Raising a lower bound a few operators at a time: 5 electrons in 4 orbitals of the radical OC1=NC[CH]1

The radical C₃H₄NO (SMILES OC1=NC[CH]1, with its heavy atoms numbered from the left). Bond lengths in Å: C2–N 1.33. We keep 5 electrons in 4 atom-centred combinations of ROHF/6-31G orbitals of the doublet, and freeze the other 32. They are 1 = sp(N), 2 = p(C2), 3 = p(N), 4 = p(C5).

Let a_p and b_p remove an up and a down electron from orbital p, and E_pq = a_p†a_q + b_p†b_q. Then H = Σ h_pq E_pq + ½ Σ (pq|rs) (E_pq E_rs − δ_qr E_ps) is defined by these rounded integrals, with h_pq = h_qp and (pq|rs) = (qp|rs) = (rs|pq). Any others are set to zero. That can drop small repulsion integrals, apart from their mean field, which we add to h. With that and the rounding, this H is only a model of the active space. Energies are in millihartree.
h11 = −2466, h22 = −1600, h33 = −2252, h44 = −1347, h12 = −8, h13 = 1, h14 = 20, h23 = −151, h24 = −125, h34 = −8
(11|11) = 764, (11|22) = 300, (11|33) = 623, (11|44) = 208, (22|22) = 631, (22|33) = 340, (22|44) = 313, (33|33) = 677, (33|44) = 236, (44|44) = 584
(12|12) = 2, (13|13) = 84, (23|23) = 6, (24|24) = 4
(11|12) = −2, (11|14) = 2, (11|23) = −10, (11|24) = −3, (11|34) = 4, (22|23) = −9, (22|24) = −5, (22|34) = 4, (33|23) = −6, (33|24) = −2, (33|34) = 6, (44|13) = 2, (44|24) = −4, (44|34) = 2
(12|13) = −5, (13|34) = −3

E₀ is the lowest energy of this finite-basis H for 5 electrons with total spin 1/2. ⟨H⟩ is linear in the moments γ_pq = ⟨E_pq⟩ and Γ(pq|rs) = ⟨E_pq E_rs⟩ − δ_qr γ_ps, the spin-free one- and two-electron reduced density matrices (RDMs). As H is real, we can take the state to be real, with γ_pq = γ_qp and Γ(pq|rs) = Γ(rs|pq) = Γ(qp|sr). Minimizing ⟨H⟩ over all values of the moments that meet a chosen set of necessary conditions is a semidefinite program, and gives a lower bound (the variational 2-RDM method, or bootstrap).

Our operators are the excitations E_pq, the triplet excitations M_pq = √6 b_p†a_q, the singlet pairs S_pq = b_q a_p + b_p a_q, the triplet pairs T_pq = √6 a_q a_p, the hole pairs S† and T†, and c_p = √2 a_p and c†. The square roots only clear fractions. Averaging a state over all directions of its spin leaves γ and Γ unchanged, so we always do so, for trial states too. Then γ and Γ determine the averages of our operators' products. Normal ordering gives
⟨E_pq†E_rs⟩ = δ_pr γ_qs + Γ(qp|rs)
⟨M_pq†M_rs⟩ = 3δ_pr γ_qs − Γ(qp|rs) − 2Γ(qs|rp)
⟨S_pq†S_rs⟩ = Γ(pr|qs) + Γ(ps|qr)
⟨T_pq†T_rs⟩ = Γ(pr|qs) − Γ(ps|qr)
For holes, add 2δ_pq w_rs + 2δ_rs w_pq − δ_ps w_rq − δ_rq w_ps to each Γ(pq|rs), where w = δ − γ.

The N-representability conditions that we impose are:
- Sum rules, two for the number of electrons and one for the total spin: Σ γ_pp = 5, Σ_r Γ(pq|rr) = 4γ_pq and Σ Γ(pq|qp) = −4.
- Box bounds: 0 ≤ γ_pp ≤ 2, 0 ≤ Γ(pp|qq) ≤ 4, and any other γ is within ±1 and Γ within ±2.
- ⟨A†A⟩ ≥ 0 for each single operator A above.
- The square O†O has ⟨O†O⟩ ≥ 0 for every real combination O of the operators in a chosen basis, so that their moment matrix ⟨A†B⟩ is positive semidefinite. It has a block for each type of operator, and the constant 1 counts as type E. Complete blocks give the P (S, T), Q (S†, T†) and G (E, M) conditions.

This H is small enough to diagonalize, so we do that first. To make a trial state, we take the main kets of the exact lowest state, and optimize and round their amplitudes. This trial state, which we don't normalize, gives an upper bound. In its kets, pq creates the singlet pair a_p†b_q† + a_q†b_p†, pp creates a_p†b_p†, and a lone p creates a_p†.
ψ = 50|11 33 4⟩ + 48|11 23 4⟩ + 31|11 22 4⟩ − 28|11 44 3⟩ − 27|11 22 3⟩ − 25|11 24 3⟩ + 20|11 33 2⟩ − 12|11 44 2⟩ − 3|14 33 2⟩ − 3|22 33 4⟩ + 3|23 44 1⟩ + 3|33 44 1⟩ + 2|14 22 3⟩ + |13 44 2⟩ + |33 44 2⟩
Its energy is U ≈ −6594.232, and its correlation energy, counted from the determinant of its most occupied natural orbitals, is 36. The orbitals hold 2.00, 0.89, 1.13 and 0.99 electrons, each rounded separately. By the gap we mean U minus the lower bound, and by a gain or loss a rise or fall of the lower bound. We also solve with complete blocks beforehand, and use that bound and E₀ to judge our progress and decide when to stop.

We start from 21 operators, and add 17 by a quick search that, after each solve, takes the candidate with the highest estimated gain per operator. That gives this basis:
Complete blocks: c, c†
Block E: all but E14, E21, E24, E31, E34, E41 and E42
Block M: M11, M22, M23, M32, M33
Block S: all but S11, S12, S13 and S14
Block S†: all but S12†, S13† and S34†
Block T: T23
Block T†: T23†
The bound is then −6622.13.

At each step we look for single operators or small groups that would rule out the current minimizer, and shortlist them, mainly by cheap estimates that use ψ. We try each candidate by solving again, and keep the one that raises the bound most per operator. Those that we show or work through are picked afterwards: the winner, and a sample that favours large gains and violations. Choices are made before rounding, and ties or very near ties are broken arbitrarily. Gains, losses and computed bounds follow from the rounded gaps, so a very small gain or loss shows as zero. Moments, matrix entries, weights and other diagnostics are each rounded from unrounded values, so they can disagree in the last digits, or show as zero when small. Numbers are computed in floating point unless they are called proved. Proved bounds are rounded outwards, and the windows between them come from the printed numbers, as do percentages. By the minimizer we mean the optimal moments, taken near their analytic centre if they aren't unique.

The dual solution is a certificate: it writes ⟨H⟩ as the bound plus nonnegative terms, such as weighted squares. A term's slack is its value in ψ, so the slacks add up to the gap and show where the bound, or ψ, falls short. In a tight certificate, an operator's square can therefore have a large weight only if the operator nearly annihilates ψ. A certificate's split into squares isn't unique, so squares that we quote in different places can come from different splits. If a square averages to −v at the minimizer, forcing it up to zero should raise the bound by about kv²/2, where k is its stiffness. A new operator often gains more than that, since it allows other squares too. One extra solve gives the stiffness of every square: 1/k = gᵀ(∇²Φ)⁻¹g, where g is the gradient of that average with respect to the independent moments, and Φ = −μ Σ log det is the interior-point solver's barrier, summed over the blocks and scalar inequalities, at the central path's point with μ = gap/200.

Step 1. The gap is 27.90. We try 32 candidates, and show 11.
Slack in each block or other part of the certificate, leaving out any that rounds to zero: box bounds 2.1, single operators 10.7, E 1.9, M 4.8, S 1.1, S† 2.0, c 3.3, c† 2.0.
(a) The minimizer has Γ(24|33) = −0.45 (0.54 in ψ; coefficient −4 in ⟨H⟩, counting every term with this moment). For A = M23, B = M33 and C = M43,
⟨A†A⟩ = 3γ33 − 2Γ(22|33) − Γ(23|32) = 1.30
⟨A†B⟩ = −3Γ(23|33) = −1.52, ⟨B†B⟩ = 3γ33 − 3Γ(33|33) = 2.07
⟨A†C⟩ = −Γ(23|34) − 2Γ(24|33) = 0.70, ⟨B†C⟩ = −3Γ(33|34) = 0.39, ⟨C†C⟩ = 3γ33 − 2Γ(33|44) − Γ(34|43) = 2.19
So O = A + 0.8B − 0.4C has ⟨O†O⟩ = −0.27, against 1.7 in ψ.
Adding M43 would give the enlarged matrix the lowest eigenvalue −0.26, whose eigenvector's square has stiffness 19, which suggests a gain of 0.64. It gains 1.83.
(b) The minimizer has Γ(24|33) = −0.45 (0.54 in ψ; coefficient −4 in ⟨H⟩) and Γ(33|34) = −0.13 (0.07 in ψ; coefficient 12 in ⟨H⟩). For A = S34†, B = S23† and C = S33†,
⟨A†A⟩ = 2 − γ33 − γ44 + Γ(33|44) + Γ(34|43) = 0
⟨A†B⟩ = −γ24 + Γ(23|34) + Γ(24|33) = −0.76, ⟨B†B⟩ = 2 − γ22 − γ33 + Γ(22|33) + Γ(23|32) = 1.25
⟨A†C⟩ = −2γ34 + 2Γ(33|34) = −0.21, ⟨B†C⟩ = −2γ23 + 2Γ(23|33) = −0.66, ⟨C†C⟩ = 4 − 4γ33 + 2Γ(33|33) = 0.36
So O = A + 0.6B + 0.6C has ⟨O†O⟩ = −1.1, against 0.09 in ψ.
Adding S34† would give eigenvalue −0.84 and stiffness 5.6, so we expect 2.0. It gains 16.64.
Gains from other candidates: E14 → 0.12; E34 → 5.79; E42 → 2.79; M12 → 0.42; M24 → 7.93; M34 → 6.57; M42 → 4.76; T24 and T34 → 3.61; T34† → 3.40.
We keep S34†, which puts a singlet pair into p(N) and p(C5).

Step 2. The gap is 11.26. We try 31 candidates, and show 12.
Slack by part: E 2.6, M 0.6, S 1.6, S† 2.9, c† 3.6.
Terms with most slack, taking at most one from each block: the square of c1† − 0.26 c4† − 0.03 c3† + … with weight 85 has 3.6; the square of S44† + 0.93 S24† + 0.84 S34† + 0.69 S11† + … with weight 36 has 1.6; the square of E12 − 0.68 E22 − 0.43 E44 + 0.68 + … with weight 69 has 1.1.
(a) The minimizer has Γ(12|41) = 0 (−0.49 in ψ; coefficient 0 in ⟨H⟩) and Γ(11|24) = 1.38 (0.98 in ψ; coefficient −6 in ⟨H⟩). For A = S12† and B = S14†,
⟨A†A⟩ = 2 − γ11 − γ22 + Γ(11|22) + Γ(12|21) = 0.02
⟨A†B⟩ = −γ24 + Γ(11|24) + Γ(12|41) = 0.91, ⟨B†B⟩ = 2 − γ11 − γ44 + Γ(11|44) + Γ(14|41) = 0.00
So O = A − B has ⟨O†O⟩ = −1.8, against 0.01 in ψ.
Adding S12† would give eigenvalue −0.90 and stiffness 0.028, so we expect 0.01. It gains 0.38. The new minimizer satisfies this square mainly by moving Γ(12|41) from 0 to −0.89.
(b) The minimizer has Γ(14|44) = −0.26 (−0.04 in ψ; coefficient 0 in ⟨H⟩), Γ(11|44) = 1.86, Γ(12|44) = 0.12, Γ(14|41) = −0.95, Γ(14|42) = 0.00, Γ(22|44) = 0.77, Γ(24|42) = −0.03, Γ(24|44) = 0.21 and Γ(44|44) = 0.12. For O = S44 + 0.5 S14 − 0.5 S24,
⟨O†O⟩ = 2Γ(44|44) + 0.25[Γ(11|44) + Γ(14|41)] + 0.25[Γ(22|44) + Γ(24|42)] + 2Γ(14|44) − 2Γ(24|44) − 0.5[Γ(12|44) + Γ(14|42)] = 0.24 + 0.23 + 0.19 − 0.52 − 0.42 − 0.06 = −0.34, against 0.20 in ψ.
Adding S14 would give eigenvalue −0.23 and stiffness 100, so we expect 2.6. It gains 5.86.
(c) The minimizer has Γ(24|33) = 0.09 (0.54 in ψ; coefficient −4 in ⟨H⟩), Γ(11|24) = 1.38 (0.98 in ψ; coefficient −6 in ⟨H⟩), γ11 = 1.94, γ22 = 0.90, γ33 = 1.19, Γ(11|11) = 1.88, Γ(11|33) = 2.25 and Γ(33|33) = 0.52. For O = E33 + E42 − 0.9 E11,
⟨O†O⟩ = [γ33 + Γ(33|33)] + [γ22 + Γ(24|42)] + 0.81[γ11 + Γ(11|11)] + 2Γ(24|33) − 1.8Γ(11|33) − 1.8Γ(11|24) = 1.71 + 0.87 + 3.09 + 0.18 − 4.05 − 2.48 = −0.68, against 0.94 in ψ.
Adding E42 would give eigenvalue −0.57 and stiffness 4.8, so we expect 0.78. It gains 0.97.
Gains from other candidates: E14 → 1.47; E34 → 1.37; M13 → 0.61; M24 and M42 → 2.75; M34 → 1.14; M41 → 0.47; M42 → 2.41; S12, S13 and S14 → 5.86; T34† → 1.09.
We keep S14, which takes a singlet pair from sp(N) and p(C5).

Step 3. The gap is 5.40. We try 27 candidates, and show 10.
Slack by part: single operators 0.2, E 1.6, S 1.2, S† 2.3, c† 0.1.
(a) The minimizer has Γ(12|21) = −0.8863 (−0.882 in ψ; coefficient 2 in ⟨H⟩), Γ(12|13) = 0.057 (0.028 in ψ; coefficient −10 in ⟨H⟩), γ12 = 0.056 (0.033 in ψ; coefficient −16 in ⟨H⟩), γ11 = 1.99, γ13 = −0.04, γ22 = 0.8895 and Γ(13|31) = −1.13. For O = E12 − 0.07 E31 − 0.06,
⟨O†O⟩ = [γ22 + Γ(12|21)] + 0.0049[γ11 + Γ(13|31)] + 0.0036 − 0.14Γ(12|13) − 0.12γ12 + 0.0084γ13 = 0.0032 + 0.0042 + 0.0036 − 0.0080 − 0.0067 − 0.0003 = −0.0040, against 0.0037 in ψ.
Adding E31 would give eigenvalue −0.0071 and stiffness 2000, so we expect 0.05. It gains 0.35.
(b) The minimizer has Γ(12|41) = 0 (−0.49 in ψ; coefficient 0 in ⟨H⟩), γ44 = 0.98, Γ(11|11) = 1.98, Γ(11|24) = 1.11, Γ(22|44) = 0.77 and Γ(24|42) = −0.04. For O = M11 + 0.5 M24,
⟨O†O⟩ = [3γ11 − 3Γ(11|11)] + 0.25[3γ44 − 2Γ(22|44) − Γ(24|42)] − [Γ(11|24) + 2Γ(12|41)] = 0.03 + 0.36 − 1.11 = −0.72, against 0.37 in ψ.
Adding M24 would give eigenvalue −0.70 and stiffness 0.0049, so we expect less than 0.01. It gains 0.00. The new minimizer satisfies this square mainly by moving Γ(12|41) from 0 to −0.53.
(c) The minimizer has Γ(11|13) = −0.05 (0.00 in ψ; coefficient 0 in ⟨H⟩). For A = M13, B = M11 and C = M32,
⟨A†A⟩ = 3γ33 − 2Γ(11|33) − Γ(13|31) = 0.039
⟨A†B⟩ = 3γ13 − 3Γ(11|13) = 0.036, ⟨B†B⟩ = 3γ11 − 3Γ(11|11) = 0.023
⟨A†C⟩ = −3Γ(13|23) = 0.121, ⟨B†C⟩ = −Γ(11|23) − 2Γ(12|31) = 0.025, ⟨C†C⟩ = 3γ22 − 2Γ(22|33) − Γ(23|32) = 0.64
So O = A − 0.9B − 0.2C has ⟨O†O⟩ = −0.021, against 0.044 in ψ.
Adding M13 would give eigenvalue −0.030 and stiffness 14, so we expect 0.01. It gains 0.02.
Gains from other candidates: E21 → 0.28; E34 → 0.31; M42 → 0.33; M44 → 0.01; S11 → 0.23; T12† and T13† → 0.10; T34† → 0.26.
We keep E31, which moves an electron from sp(N) to p(N).

Step 4. The gap is 5.05. We try 25 candidates, and show 6.
Terms with most slack: the square of S34† + 0.99 S24† + 0.89 S44† + 0.52 S14† + … with weight 35 has 1.6; the square of E22 + 0.56 E32 + 0.54 E44 − 1.01 + … with weight 132 has 1.1; the square of S44 − 0.86 S24 + 0.43 S34 + 0.24 S23 + … with weight 47 has 0.7.
The off-diagonal moments that lower the minimizer's energy most, relative to ψ, are γ23 = 0.787 (0.774 in ψ; coefficient −302 in ⟨H⟩), γ14 = −0.084 (−0.052 in ψ; coefficient 40 in ⟨H⟩) and Γ(13|13) = −0.023 (−0.015 in ψ; coefficient 84 in ⟨H⟩).
add | lowest eigenvector of the enlarged matrix | eigenvalue −v | eigenvector's square in ψ | k | kv²/2 | gain
E24 | 0.5 E11 − 0.5 E44 − 0.4 E33 − 0.4 E24 + … | −0.088 | 0.028 | 7.7 | 0.03 | 0.26
E34 | 0.7 E34 − 0.5 E32 − 0.3 E44 + 0.3 E33 + … | −0.10 | 0.025 | 7.4 | 0.04 | 0.27
M24 | 0.8 M11 + 0.5 M24 − 0.2 M22 + 0.2 M23 + … | −0.68 | 0.20 | 0.0046 | <0.01 | 0.00
M42 | 0.8 M11 + 0.6 M42 + 0.2 M22 + 0.2 M33 + … | −0.76 | 0.17 | 0.0044 | <0.01 | 0.25
S12, S13 | 0.7 S12 − 0.6 S14 − 0.4 S13 − 0.2 S44 + … | −0.40 | 0.13 | 0.011 | <0.01 | 0.00
S13† | 0.7 S13† + 0.4 S14† − 0.4 S34† − 0.3 S22† + … | −0.052 | 0.0035 | 0.021 | <0.01 | 0.32
We keep S13†, which puts a singlet pair into sp(N) and p(N). Since S13† puts an electron into the nearly full sp(N), it nearly annihilates ψ, and its square averages to only 0.0004 there. The new certificate has S13† in the square of S13† + 0.01 S23† + …, with weight 188, and its cross terms with S13† supply −3.9 of the coefficient −16 of γ12 in ⟨H⟩.

Step 5. The gap is 4.73. We try 23 candidates, and show 11.
(a) The minimizer has Γ(23|34) = −0.16 (−0.26 in ψ; coefficient 0 in ⟨H⟩). For A = E34, B = E32, C = E33 and D = E44,
⟨A†A⟩ = γ44 + Γ(34|43) = 0.179
⟨A†B⟩ = γ24 + Γ(23|34) = 0.315, ⟨B†B⟩ = γ22 + Γ(23|32) = 1.32
⟨A†C⟩ = γ34 + Γ(33|34) = 0.074, ⟨B†C⟩ = γ23 + Γ(23|33) = 1.281, ⟨C†C⟩ = γ33 + Γ(33|33) = 1.58
⟨A†D⟩ = Γ(34|44) = 0.12, ⟨B†D⟩ = Γ(23|44) = 0.79, ⟨C†D⟩ = Γ(33|44) = 1.08, ⟨D†D⟩ = γ44 + Γ(44|44) = 1.11
So O = A − 0.8B + 0.8C − 0.3D has ⟨O†O⟩ = −0.10, against 0.052 in ψ.
Adding E34 would give eigenvalue −0.066 and stiffness 3.5, so we expect 0.01. It gains 0.14.
(b) The minimizer has Γ(12|41) = 0 (−0.49 in ψ; coefficient 0 in ⟨H⟩), γ11 = 1.99, γ22 = 0.89, Γ(11|11) = 1.98, Γ(11|24) = 1.04, Γ(22|44) = 0.77 and Γ(24|42) = −0.04. For O = M11 + 0.6 M42,
⟨O†O⟩ = [3γ11 − 3Γ(11|11)] + 0.36[3γ22 − 2Γ(22|44) − Γ(24|42)] − 1.2[Γ(11|24) + 2Γ(12|41)] = 0.03 + 0.42 − 1.25 = −0.80, against 0.42 in ψ.
Adding M42 would give eigenvalue −0.71 and stiffness 0.0042, so we expect less than 0.01. It gains 0.16.
(c) The minimizer has Γ(11|34) = 0.01 (0.05 in ψ; coefficient 8 in ⟨H⟩) and Γ(13|41) = 0.01 (−0.03 in ψ; coefficient 0 in ⟨H⟩). For A = T13† and B = T14†,
⟨A†A⟩ = 6 − 3γ11 − 3γ33 + Γ(11|33) − Γ(13|31) = 0
⟨A†B⟩ = −3γ34 + Γ(11|34) − Γ(13|41) = −0.07, ⟨B†B⟩ = 6 − 3γ11 − 3γ44 + Γ(11|44) − Γ(14|41) = 0
So O = A + B has ⟨O†O⟩ = −0.14, against 0.005 in ψ.
Adding T13† and T14† would give eigenvalue −0.076 and stiffness 1.2, so we expect less than 0.01. They gain 0.15, and separately they gain 0.03 and 0.00.
Gains from other candidates: E24 → 0.10; M24 → 0.00; M24 and M42 → 0.18; M34 → 0.15; S12 → 0.00; S12† → 0.11; T12† and T14† → 0.00; T34† → 0.10.
We keep M42, which moves an electron from p(C2) to p(C5) and flips its spin. The new certificate has M42 in the square of M32 + 0.83 M22 + 0.61 M42 + 0.35 M33 + …, with weight 2.5, and its cross terms with M42 supply −7.7 of the coefficient −10 of Γ(22|24) in ⟨H⟩.

Step 6. The gap is 4.57. We try 27 candidates, and show 11.
(a) The minimizer has γ23 = 0.783 (0.774 in ψ; coefficient −302 in ⟨H⟩) and γ33 = 1.140 (1.132 in ψ). For A = T13† and B = T12†,
⟨A†A⟩ = 6 − 3γ11 − 3γ33 + Γ(11|33) − Γ(13|31) = 0
⟨A†B⟩ = −3γ23 + Γ(11|23) − Γ(12|31) = −0.023, ⟨B†B⟩ = 6 − 3γ11 − 3γ22 + Γ(11|22) − Γ(12|21) = 0.014
So O = A + 0.7B has ⟨O†O⟩ = −0.025, against 0.0007 in ψ.
Adding T12† and T13† would give eigenvalue −0.017 and stiffness 560, so we expect 0.08. They gain 0.12, and separately they gain 0.00 and 0.05.
(b) The minimizer has Γ(12|31) = −0.783 (−0.772 in ψ; coefficient −10 in ⟨H⟩) and γ23 = 0.783 (0.774 in ψ; coefficient −302 in ⟨H⟩). For A = S13† and B = S12†,
⟨A†A⟩ = 2 − γ11 − γ33 + Γ(11|33) + Γ(13|31) = 0.000
⟨A†B⟩ = −γ23 + Γ(11|23) + Γ(12|31) = −0.024, ⟨B†B⟩ = 2 − γ11 − γ22 + Γ(11|22) + Γ(12|21) = 0.006
So O = A + 0.9B has ⟨O†O⟩ = −0.038, against 0.0012 in ψ.
Adding S12† would give eigenvalue −0.028 and stiffness 0.085, so we expect less than 0.01. It gains 0.14.
(c) The minimizer has Γ(12|41) = −0.45 (−0.49 in ψ; coefficient 0 in ⟨H⟩) and Γ(14|33) = −0.12 (−0.07 in ψ; coefficient 0 in ⟨H⟩). For A = E14, B = E12, C = E32 and D = E33,
⟨A†A⟩ = γ44 + Γ(14|41) = 0.012
⟨A†B⟩ = γ24 + Γ(12|41) = 0.028, ⟨B†B⟩ = γ22 + Γ(12|21) = 0.00
⟨A†C⟩ = Γ(14|23) = 0, ⟨B†C⟩ = Γ(12|23) = 0.05, ⟨C†C⟩ = γ22 + Γ(23|32) = 1.31
⟨A†D⟩ = Γ(14|33) = −0.124, ⟨B†D⟩ = Γ(12|33) = 0.06, ⟨C†D⟩ = γ23 + Γ(23|33) = 1.27, ⟨D†D⟩ = γ33 + Γ(33|33) = 1.57
So O = A − 0.7B − 0.3C + 0.3D has ⟨O†O⟩ = −0.075, against 0.020 in ψ.
Adding E14 would give eigenvalue −0.057 and stiffness 0.050, so we expect less than 0.01. It gains 0.17.
Gains from other candidates: E34 → 0.01; M14 → 0.00; M24 → 0.02; M34 → 0.01; M43 → 0.08; S11 → 0.10; S12 and S13 → 0.06; T13† → 0.05.
We keep E14, which moves an electron from p(C5) to sp(N). Since E14 puts an electron into the nearly full sp(N), it nearly annihilates ψ, and its square averages to only 0.0062 there. The new certificate has E14 in the square of E14 − 0.17 E12 + 0.13 E33 − 0.08 E13 + …, with weight 34, and its cross terms with E14 supply −5.6 of the coefficient −16 of γ34 in ⟨H⟩.

Step 7. The gap is 4.40. We try 28 candidates, and show 4.
Gains from some candidates: E21 → 0.03; E34 → 0.04; M14 → 0.00; M34 → 0.11.
A larger group can help where its members can't. So when progress is slow, we may also add many of a block's operators at once, and repeatedly drop those that the certificate needs least. Of the groups along the way that are small enough for one step (never over 14) and keep over 15% of the gain that the pruning starts with, we take the one that gains most per operator. Blocks that are hardly violated or lack fewer than four operators are left out. A dash means that the operators added gain too little to be worth pruning, or that pruning left no such group.
block | lowest eigenvalue if complete | missing operators | gain from all | group left by pruning | its gain | per operator
E | −0.036 | 5 | 0.45 | E21, E24, E34, E41, E42 | 0.45 | 0.090
M | −0.12 | 10 | 1.86 | M24, M34, M43 | 0.85 | 0.28
T† | −0.056 | 5 | 0.24 | – | – | –
We keep M24, M34 and M43.

Step 8. The gap is 3.55. We try 23 candidates, and show 10.
(a) The minimizer has Γ(13|24) = 0 (0.029 in ψ; coefficient 0 in ⟨H⟩) and Γ(12|24) = 0 (0.04 in ψ; coefficient 0 in ⟨H⟩). For A = M14, B = M32 and C = M22,
⟨A†A⟩ = 3γ44 − 2Γ(11|44) − Γ(14|41) = 0.014
⟨A†B⟩ = −2Γ(13|24) − Γ(14|23) = 0.060, ⟨B†B⟩ = 3γ22 − 2Γ(22|33) − Γ(23|32) = 0.71
⟨A†C⟩ = −2Γ(12|24) − Γ(14|22) = 0.088, ⟨B†C⟩ = −3Γ(22|23) = −0.93, ⟨C†C⟩ = 3γ22 − 3Γ(22|22) = 1.97
So O = A − 0.3B − 0.2C has ⟨O†O⟩ = −0.026, against 0.058 in ψ.
Adding M14 would give eigenvalue −0.10 and stiffness 0.0026, so we expect less than 0.01. It gains 0.01.
(b) The minimizer has Γ(13|24) = 0 (0.029 in ψ; coefficient 0 in ⟨H⟩) and Γ(12|24) = 0 (0.04 in ψ; coefficient 0 in ⟨H⟩). For A = S12†, B = S34† and C = S24†,
⟨A†A⟩ = 2 − γ11 − γ22 + Γ(11|22) + Γ(12|21) = 0.01
⟨A†B⟩ = Γ(13|24) + Γ(14|23) = −0.060, ⟨B†B⟩ = 2 − γ33 − γ44 + Γ(33|44) + Γ(34|43) = 0.14
⟨A†C⟩ = −γ14 + Γ(12|24) + Γ(14|22) = 0.00, ⟨B†C⟩ = −γ23 + Γ(23|44) + Γ(24|43) = −0.34, ⟨C†C⟩ = 2 − γ22 − γ44 + Γ(22|44) + Γ(24|42) = 0.92
So O = A + 0.9B + 0.3C has ⟨O†O⟩ = −0.085, against 0.020 in ψ.
Adding S12† would give eigenvalue −0.057 and stiffness 0.012, so we expect less than 0.01. It gains 0.33.
(c) The minimizer has γ12 = 0.055 (0.033 in ψ; coefficient −16 in ⟨H⟩) and γ33 = 1.137 (1.132 in ψ). For A = T13† and B = T23†,
⟨A†A⟩ = 6 − 3γ11 − 3γ33 + Γ(11|33) − Γ(13|31) = 0
⟨A†B⟩ = −3γ12 + Γ(12|33) − Γ(13|32) = −0.055, ⟨B†B⟩ = 6 − 3γ22 − 3γ33 + Γ(22|33) − Γ(23|32) = 0.33
So O = A + 0.2B has ⟨O†O⟩ = −0.0088, against 0.0047 in ψ.
Adding T13† would give eigenvalue −0.0090 and stiffness 2300, so we expect 0.09. It gains 0.23.
Gains from other candidates: E21 → 0.11; E42 → 0.00; M12 → 0.19; M12, M14 and M44 → 0.31; M13 → 0.11; S12 → 0.00; T13† and T24† → 0.24.
We keep S12†, which puts a singlet pair into sp(N) and p(C2).

Step 9. The gap is 3.22. We try 23 candidates, and show 9.
(a) The minimizer has Γ(11|14) = −0.073 (−0.052 in ψ; coefficient 4 in ⟨H⟩). For A = M11 and B = M41,
⟨A†A⟩ = 3γ11 − 3Γ(11|11) = 0.008
⟨A†B⟩ = −3Γ(11|14) = 0.218, ⟨B†B⟩ = 3γ11 − 2Γ(11|44) − Γ(14|41) = 3.04
So O = A − 0.07B has ⟨O†O⟩ = −0.0076, against 0.0037 in ψ.
Adding M41 would give eigenvalue −0.010 and stiffness 3000, so we expect 0.15. It gains 0.21.
(b) The minimizer has γ12 = 0.058 (0.033 in ψ; coefficient −16 in ⟨H⟩). For A = T13† and B = T23†,
⟨A†A⟩ = 6 − 3γ11 − 3γ33 + Γ(11|33) − Γ(13|31) = 0
⟨A†B⟩ = −3γ12 + Γ(12|33) − Γ(13|32) = −0.056, ⟨B†B⟩ = 6 − 3γ22 − 3γ33 + Γ(22|33) − Γ(23|32) = 0.33
So O = A + 0.2B has ⟨O†O⟩ = −0.0092, against 0.0047 in ψ.
Adding T13† would give eigenvalue −0.0092 and stiffness 2000, so we expect 0.08. It gains 0.18.
(c) The minimizer has Γ(11|22) = 1.773 (1.765 in ψ) and Γ(12|22) = 0.031 (0.014 in ψ; coefficient 0 in ⟨H⟩). For A = M12, B = M32 and C = M22,
⟨A†A⟩ = 3γ22 − 2Γ(11|22) − Γ(12|21) = 0.0066
⟨A†B⟩ = −Γ(12|23) − 2Γ(13|22) = −0.009, ⟨B†B⟩ = 3γ22 − 2Γ(22|33) − Γ(23|32) = 0.71
⟨A†C⟩ = −3Γ(12|22) = −0.093, ⟨B†C⟩ = −3Γ(22|23) = −0.93, ⟨C†C⟩ = 3γ22 − 3Γ(22|22) = 1.97
So O = A + 0.2B + 0.13C has ⟨O†O⟩ = −0.0078, against 0.0079 in ψ.
Adding M12 would give eigenvalue −0.015 and stiffness 0.52, so we expect less than 0.01. It gains 0.08.
Gains from other candidates: E21 → 0.05; E34 and E42 → 0.04; M13 → 0.00; M14 → 0.04; S12 → 0.06; S13 → 0.05.
We keep M41, which moves an electron from sp(N) to p(C5) and flips its spin. To see why M11 and M41 go together, note that M11|23 44 1⟩ = M41|11 23 4⟩. These kets have amplitudes 3 and 48 in ψ, so they cancel in M11 − 0.062 M41. Its square averages to 0.0030 in ψ, against 0.011 for M11 alone.

Step 10. The gap is 3.01. We try 22 candidates, and show 10.
(a) The minimizer has γ12 = 0.052 (0.033 in ψ; coefficient −16 in ⟨H⟩). For A = T13† and B = T23†,
⟨A†A⟩ = 6 − 3γ11 − 3γ33 + Γ(11|33) − Γ(13|31) = 0
⟨A†B⟩ = −3γ12 + Γ(12|33) − Γ(13|32) = −0.054, ⟨B†B⟩ = 6 − 3γ22 − 3γ33 + Γ(22|33) − Γ(23|32) = 0.33
So O = A + 0.2B has ⟨O†O⟩ = −0.0084, against 0.0047 in ψ.
Adding T13† would give eigenvalue −0.0086 and stiffness 2100, so we expect 0.08. It gains 0.17.
(b) The minimizer has Γ(11|44) = 1.955 (1.968 in ψ) and Γ(14|41) = −0.971 (−0.981 in ψ; coefficient 0 in ⟨H⟩). For A = T14† and B = T34†,
⟨A†A⟩ = 6 − 3γ11 − 3γ44 + Γ(11|44) − Γ(14|41) = 0
⟨A†B⟩ = −3γ13 + Γ(13|44) − Γ(14|43) = 0.037, ⟨B†B⟩ = 6 − 3γ33 − 3γ44 + Γ(33|44) − Γ(34|43) = 1.53
So O = A − 0.02B has ⟨O†O⟩ = −0.00087, against 0.0026 in ψ.
Adding T14† and T34† would give eigenvalue −0.0057 and stiffness 0.012, so we expect less than 0.01. They gain 0.01, though neither helps alone.
(c) The minimizer has Γ(12|24) = 0.09 (0.04 in ψ; coefficient 0 in ⟨H⟩). For A = M14, B = M22, C = M23 and D = M24,
⟨A†A⟩ = 3γ44 − 2Γ(11|44) − Γ(14|41) = 0.013
⟨A†B⟩ = −2Γ(12|24) − Γ(14|22) = −0.092, ⟨B†B⟩ = 3γ22 − 3Γ(22|22) = 1.967
⟨A†C⟩ = −2Γ(12|34) − Γ(14|32) = −0.001, ⟨B†C⟩ = 3γ23 − 3Γ(22|23) = 1.373, ⟨C†C⟩ = 3γ33 − 2Γ(22|33) − Γ(23|32) = 1.449
⟨A†D⟩ = −2Γ(12|44) − Γ(14|42) = −0.037, ⟨B†D⟩ = 3γ24 − 3Γ(22|24) = 0.826, ⟨C†D⟩ = 3γ34 − 2Γ(22|34) − Γ(23|42) = −0.014, ⟨D†D⟩ = 3γ44 − 2Γ(22|44) − Γ(24|42) = 1.40
So O = A + 0.4B − 0.34C − 0.2D has ⟨O†O⟩ = −0.014, against 0.030 in ψ.
Adding M14 would give eigenvalue −0.020 and stiffness 280, so we expect 0.06. It gains 0.08.
Gains from other candidates: E24 → 0.03; E34 → 0.05; E41 → 0.08; M12 → 0.02; M21 → 0.01; M44 → 0.02; S13 → 0.06.
We keep T13†, which puts a triplet pair into sp(N) and p(N). The new certificate has T13† in the square of T13† + 0.06 T23†, with weight 53.

Step 11. The gap is 2.844. We try 20 candidates, and show 6.
Off the diagonal, the energy is lowered most by γ24 = 0.494 (0.490 in ψ; coefficient −250 in ⟨H⟩), γ14 = −0.078 (−0.052 in ψ; coefficient 40 in ⟨H⟩), Γ(13|13) = −0.020 (−0.015 in ψ; coefficient 84 in ⟨H⟩) and Γ(12|13) = 0.038 (0.028 in ψ; coefficient −10 in ⟨H⟩).
add | eigenvector | −v | in ψ | k | kv²/2 | gain
E41 | 0.6 E22 + 0.4 E32 − 0.4 E33 + 0.03 E41 + … | −0.00069 | 0.0031 | 56000 | 0.013 | 0.043
M12 | 0.7 M12 − 0.4 M22 − 0.3 M32 − 0.2 M42 + … | −0.033 | 0.011 | 0.44 | <0.001 | 0.143
M14 | 0.7 M14 + 0.4 M22 − 0.4 M23 − 0.3 M24 + … | −0.023 | 0.012 | 250 | 0.066 | 0.102
S13 | 0.8 S22 − 0.4 S34 − 0.3 S24 − 0.05 S13 + … | −0.0027 | 0.0045 | 15000 | 0.055 | 0.073
T14† | 0.7 T14† − 0.7 T13† − 0.04 T23† | −0.0018 | 0.0013 | 0.88 | <0.001 | 0.008
T34† | 0.9 T13† − 0.3 T23† + 0.2 T34† | −0.011 | 0.0068 | 860 | 0.052 | 0.154
We keep T34†, which puts a triplet pair into p(N) and p(C5).

Step 12. The gap is 2.690. We try 21 candidates.
Slack by part: single operators 0.08, E 0.60, M 0.74, S 0.38, S† 0.85, T† 0.04.
As a check, we then solve for each operator not yet in block E, with these gains: E21 → 0.012; E24 → 0.075; E34 → 0.013; E41 → 0.006; E42 → 0.111.
And for each not yet in block M: M12 → 0.021; M13 → 0.000; M14 → 0.142; M21 → 0.000; M31 → 0.000; M44 → 0.015.
And for each not yet in block S: S11 → 0.034; S12 → 0.004; S13 → 0.066.
And for each not yet in block T†: T12† → 0.035; T14† → 0.052; T24† → 0.000.
The best of these is also the best of our candidates. We keep M14, which moves an electron from p(C5) to sp(N) and flips its spin.

Step 13. The gap is 2.548. We try 19 candidates, and show 6.
Terms with most slack: the square of M32 + 0.96 M11 − 0.89 M23 + 0.77 M22 + … with weight 26 has 0.7; the square of S44† + 0.73 S34† + 0.69 S24† − 0.45 S23† + … with weight 24 has 0.5.
add | eigenvector | −v | in ψ | k | kv²/2 | gain
E21 | 0.6 E13 + 0.6 E12 + 0.4 E14 − 0.07 E21 + … | −0.0011 | 0.0020 | 1200 | 0.001 | 0.043
E42 | 0.7 E12 + 0.4 E43 − 0.3 E42 + 0.2 E44 + … | −0.0041 | 0.0037 | 26 | <0.001 | 0.063
M12 | 0.8 M12 + 0.5 M32 − 0.2 M34 − 0.1 M33 + … | −0.020 | 0.0094 | 0.14 | <0.001 | 0.027
S11, S13 | 0.8 S22 − 0.5 S34 − 0.4 S23 − 0.1 S24 + … | −0.0021 | 0.0065 | 28000 | 0.062 | 0.077
T14† | 0.7 T14† − 0.7 T13† − 0.1 T23† + 0.03 T34† | −0.0060 | 0.0015 | 0.090 | <0.001 | 0.076
T24† | T13† + 0.2 T24† + 0.1 T23† + 0.1 T34† | −0.0040 | 0.0026 | 2400 | 0.019 | 0.059
We keep T14†, which puts a triplet pair into sp(N) and p(C5). The new certificate has T14† in the square of T14† − 0.34 T13† − 0.007 T34†, with weight 27, and its cross terms with T14† supply 1.1 of the coefficient 2 of γ13 in ⟨H⟩.

In tables, O combines the new operators, and perhaps some already in the basis, so that its square has a negative average at the minimizer.

Steps 14 and 15, showing only what we keep:
step | gap | add | O | ⟨O†O⟩ | in ψ | gain
14 | 2.472 | T12† | T12† − 0.5 T23† + 0.14 T34† | −0.013 | 0.0074 | 0.084
15 | 2.388 | S13 | S22 − 0.85 S34 − 0.33 S23 − 0.06 S13 | −0.0019 | 0.015 | 0.057

With 17 operators added, the bound is −6596.563 and the gap is 2.331. We stop here, because little is left to gain in this way.

To judge what completing one block would gain, we can add up kv²/2 over the negative eigenvectors that it would have at the last minimizer:
block | lowest eigenvalue | Σ kv²/2 | gain
E | −0.0076 | 0.018 | 0.143
M | −0.011 | 0.042 | 0.241
S | −0.0034 | 0.031 | 0.096
T | 0.034 | 0 | 0.000
T† | −0.0020 | 0.008 | 0.027
Completing every block, which gives all of P, Q and G, would leave a gap of 1.901. Adding the T1 and T2 conditions as well, ⟨O†O + OO†⟩ ≥ 0 for every cubic O, would leave 0.212.

To see which of the first 14 choices still matter, we take each out of the final basis in turn:
operators | gain when added | loss if removed now
S34† | 16.64 | 0.85
S14 | 5.86 | 0.80
E31 | 0.35 | 0.209
S13† | 0.32 | 0.609
M42 | 0.16 | 1.11
E14 | 0.17 | 0.344
M24, M34, M43 | 0.85 | 1.61
S12† | 0.33 | 0.419
M41 | 0.21 | 0.127
T13† | 0.17 | 0.556
T34† | 0.154 | 0.275
M14 | 0.142 | 0.150
T14† | 0.076 | 0.131
T12† | 0.084 | 0.077

Call an orbital full if it holds over 1.5 electrons in ψ, empty if under 0.5, and otherwise half-full. This is what the bound loses when a whole class of operators is taken out of the basis, leaving aside the constant and any linear operators:
block | takes electrons from | puts them into | operators | loss
E | full | full | 1 | 0.000
E | half-full | full | 3 | 1.01
E | half-full | half-full | 6 | 1.67
E | full | half-full | 1 | 0.209
M | full | full | 1 | 0.174
M | half-full | full | 1 | 0.150
M | half-full | half-full | 8 | 1.71
M | full | half-full | 1 | 0.127
S | full, half-full | – | 2 | 0.86
S | half-full, half-full | – | 6 | 20.74
S† | – | full, full | 1 | 12.02
S† | – | full, half-full | 3 | 3.69
S† | – | half-full, half-full | 6 | 42.5
T | half-full, half-full | – | 1 | 0.000
T† | – | full, half-full | 3 | 0.559
T† | – | half-full, half-full | 2 | 0.503

The sum-of-squares certificate for the conditions that we chose, rounded to rational numbers and verified in exact arithmetic, proves E₀ ≥ −6596.564. These are some of its main squares:
weight | operator | slack
78 | S44† + 0.46 S24† − 0.2 S34† + 0.19 S33† + … | 0.20
64 | S44 − 0.6 S24 + 0.18 S23 − 0.12 S33 + … | 0.17
55 | E22 + 0.64 E32 + 0.6 E44 − 1.07 + … | 0.27
49 | S33† − 0.53 S22† − 0.33 S24† + 0.15 S23† + … | 0.08
27 | M32 − 0.88 M23 + 0.8 M22 + 0.79 M11 + … | 0.70
25 | S34† − 0.7 S22† + 0.53 S12† − 0.39 S23† + … | 0.27
The operator S23 − 0.9 S33 takes an electron from the antibonding combination of p(C2) and p(N), φ2 − 0.9φ3 (where φ_p is orbital p), which holds only 0.23 electrons. So its square averages to only 0.11 in ψ, against 1.1 for S23 alone.

With the trial state, we have proved −6596.564 ≤ E₀ ≤ −6594.232, a window of 2.332, or 6.5% of ψ's correlation energy. Our earlier diagonalization gave E₀ ≈ −6594.435, so the lower bound is off by 2.129 and the upper by 0.203.